Is there a gap in the truncated ν = 1/3 Haldane pseudopotential on a thin cylinder?

Spinless fermions fill an infinite row of Landau orbitals, at any filling, with H = Σ(nᵢnᵢ₊₂ + κqᵢ†qᵢ), qᵢ = cᵢ₊₁cᵢ₊₂ − λcᵢcᵢ₊₃, κ = 1/4 and λ = 1/2. Each nᵢnᵢ₊₂ is shared equally by the two four-site terms that contain it. In occupation numbers H = Σhᵢ, where hᵢ acts on 4 consecutive sites as (5/16)P₁ + (1/2)P₂ + (3/4)P₃ + (9/16)P₄ + (21/16)P₅, with orthogonal projectors on
P₁: 2|0110⟩ − |1001⟩
P₂: the span of |0101⟩, |1010⟩
P₃: the span of |0111⟩, |1110⟩
P₄: the span of |1011⟩, |1101⟩
P₅: |1111⟩
Bound Δ, the infimum of the positive spectrum over all finite defects and domain walls between zero-energy states.

All bounds are rounded outwards (lower ones down, upper ones up). The percentage width comes from the printed bounds, as does the percentage after “at least”, which is rounded down.

The moves conserve the count N(1). Up to period 3, the repeating pattern on which no term acts is 0.

Upper bounds. H maps a finite defect in such patterns only to other shapes and positions of it, and any positive level among these is at least Δ. A search of hundreds of defects for low levels gave these examples:
- …000 100011 000…, …000 1001001 000… and …000 110001 000… form a closed class, which stays in place. On it 8H = [[2,−1,0], [−1,1,−1], [0,−1,2]]. Here there is 1 zero mode, and the next level is 1/4.
- …000 11000011 000…, …000 100100011 000…, …000 110001001 000…, …000 1001001001 000… and …000 1000110001 000… form a closed class, which stays in place. On it 16H = [[8,−2,−2,0,0], [−2,5,0,−2,0], [−2,0,5,−2,0], [0,−2,−2,3,−2], [0,0,0,−2,4]]. Here there is 1 zero mode, and the next level is at most 0.2315, a root of 512x³ − 640x² + 246x − 29.
- …000 1100011 000…, …000 10010011 000…, …000 11001001 000…, …000 10001101 000…, …000 10110001 000… and …000 100101001 000… form a closed class, which stays in place. On it 16H = [[8,−2,−2,0,0,0], [−2,6,0,−2,0,−2], [−2,0,6,0,−2,−2], [0,−2,0,21,0,0], [0,0,−2,0,21,0], [0,−2,−2,0,0,18]]. Here the lowest level is at most 0.2163, a root of 4096x⁴ − 13568x³ + 15232x² − 6516x + 825.

On 5 sites, h₁+h₂ splits the strings on which it acts into connected classes:
00101 (and 1 more with this spectrum): 1/2
00110 01001 (and 1 more with this spectrum): [[4,−2], [−2,1]]/16, eigenvalues 0, 5/16
00111 (and 1 more with this spectrum): 3/4
01010 (and 1 more with this spectrum): 1
01011 (and 1 more with this spectrum): 17/16
01101 10011 (and 1 more with this spectrum): [[13,−2], [−2,1]]/16, characteristic polynomial 256x² − 224x + 9, eigenvalues (7 − 2√10)/16, (7 + 2√10)/16
01110: 3/2
01111 (and 1 more with this spectrum): 33/16
10111 (and 1 more with this spectrum): 21/16
11011: 9/8
11111: 21/8

On 7 sites, h₁+h₂+h₃+h₄ has these lowest classes:
0000101 (and 3 more with this spectrum): 1/2
0000110 0001001 (and 3 more with this spectrum): [[4,−2], [−2,1]]/16, eigenvalues 0, 5/16
0001101 0010011 (and 1 more with this spectrum): [[13,−2], [−2,1]]/16, characteristic polynomial 256x² − 224x + 9, eigenvalues (7 − 2√10)/16, (7 + 2√10)/16
0010110 0011001 0100101 (and 1 more with this spectrum): [[21,−2,0], [−2,5,−2], [0,−2,9]]/16, characteristic polynomial 4096x³ − 8960x² + 5296x − 825, eigenvalues 0.248, 0.611, 1.33
0011010 0100110 0101001 (and 1 more with this spectrum): [[21,−2,0], [−2,5,−2], [0,−2,17]]/16, characteristic polynomial 4096x³ − 11008x² + 8624x − 1633, eigenvalues 0.277, 1.08, 1.33
0101101 0110011 1001011 (and 1 more with this spectrum): [[30,−2,0], [−2,5,−2], [0,−2,18]]/16, characteristic polynomial 1024x³ − 3392x² + 3088x − 627, eigenvalues 0.284, 1.14, 1.89
0110001 1000110 1001001: [[2,0,−1], [0,2,−1], [−1,−1,1]]/8, eigenvalues 0, 1/4, 3/8
0110101 1001101 1010011 (and 1 more with this spectrum): [[29,−2,0], [−2,14,−2], [0,−2,9]]/16, characteristic polynomial 2048x³ − 6656x² + 6280x − 1751, eigenvalues 0.517, 0.904, 1.83

A short certificate, checked exactly, is M = 0.12{h₁,h₂} + 0.26{h₂,h₃} + 0.25{h₃,h₄} + 0.25{h₄,h₅} + 0.12{h₅,h₆} + 0.45{h₁,h₃} + 0.05{h₂,h₄} + 0.1{h₃,h₅} + 0.4{h₄,h₆} + 0.2{h₁,h₄} + 0.65{h₂,h₅} + 0.15{h₃,h₆} + 0.5{h₁,h₅} + 0.5{h₂,h₆} + {h₁,h₆} + ΣᵢΣ_P aᵢ(P) g(P) Pᵢ ≥ 0, where h = Σg(P) P:
projector | g | a₁, a₂, a₃, a₄, a₅, a₆ | g − Σa
P₁ | 5/16 | 0.02, 0.06, 0.01, 0.01, 0.06, 0.02 | 0.1325
P₂ | 1/2 | 0.12, −0.12, 0.2, 0.19, −0.12, 0.1 | 0.13
P₃ | 3/4 | 0.4, −0.2, 0, 0, −0.2, 0.62 | 0.13
P₄ | 9/16 | 0.1, 0.15, −0.02, −0.02, 0.15, 0.07 | 0.1325
P₅ | 21/16 | 1, −0.3, −0.1, −0.1, −0.3, 0.98 | 0.1325
The anticommutators have total weight 1 at each distance up to 5, as in H², and farther terms commute and have products ≥ 0. So the translates of M add up to at most H² − 0.13H, and Δ ≥ 0.13.

Lower bounds. Let εₘ be the least nonzero level of m consecutive terms with open ends. Terms more than 3 apart commute, so their products are ≥ 0, and ‖h‖ ≤ 21/16. Squaring the block and adding its translates, as Knabe did, then gives Δ ≥ (mεₘ − 3² × 21/16)/(m − 3), which no length below makes positive. More flexibly, a semidefinite program makes Σᵢⱼhᵢhⱼ/(m − |i − j|) − γΣhᵢ/m + Y⊗1 − 1⊗Y ≥ 0 on the block, where Y acts on the excited states of m − 1 terms, within each class of strings that they connect. Over all translates Y cancels and only distant products are missing, so H² ≥ γH and Δ ≥ γ.
m | largest matrix | εₘ ≥ | in the class of | unknowns in Y | γ | seconds
4 | 3 | 0.0422 | 0001101 | 58 | 0.124 | 0.4
5 | 6 | 0.0329 | 01100011 | 138 | 0.168 | 0.9
6 | 6 | 0.0329 | 001100011 | 327 | 0.187 | 2
7 | 10 | 0.0329 | 0001100011 | 760 | 0.197 | 5
8 | 10 | 0.0329 | 00001100011 | 1756 | 0.202 | 11
9 | 20 | 0.0329 | 000001100011 | 4051 | 0.205 | 42

What mattered at m = 8. Each version of that inequality is limited by a worst block state (uncertified), whose products at distance 0, 1, … add up to about the best γ, in units of its energy. With Y = 0 it has 16, 31, ≈0, 3, 3, ≈0, 31, 16% of its energy on successive terms (averaged over degenerate states), whereas Y forces equal shares.
version | % of its energy in the leading parts of h | products by distance | γ
Y = 0 | P₁: 67, P₄: 33 | 0.394, −0.386, ≈0, −0.036, ≈0, ≈0, ≈0, ≈0 | none
no products beyond distance 3 | P₁: 79, P₂: 17, P₄: 4 | 0.355, 0.050, −0.080, −0.143 | 0.181
full | P₁: 95, P₂: 4, P₄: 1 | 0.323, 0.014, −0.019, −0.118, ≈0, 0.0002, 0.002, 0.001 | 0.202

So 0.205 ≤ Δ ≤ 0.2163, a width of 5.2% of the upper bound. The level ε₉ ≤ 0.0330, with 16.2, 32.2, ≈0, ≈0, 3.2, ≈0, ≈0, 32.2, 16.2% of its energy on successive terms (averaged over its degenerate states), lies at least 83% below Δ: the ends put it inside the bulk gap.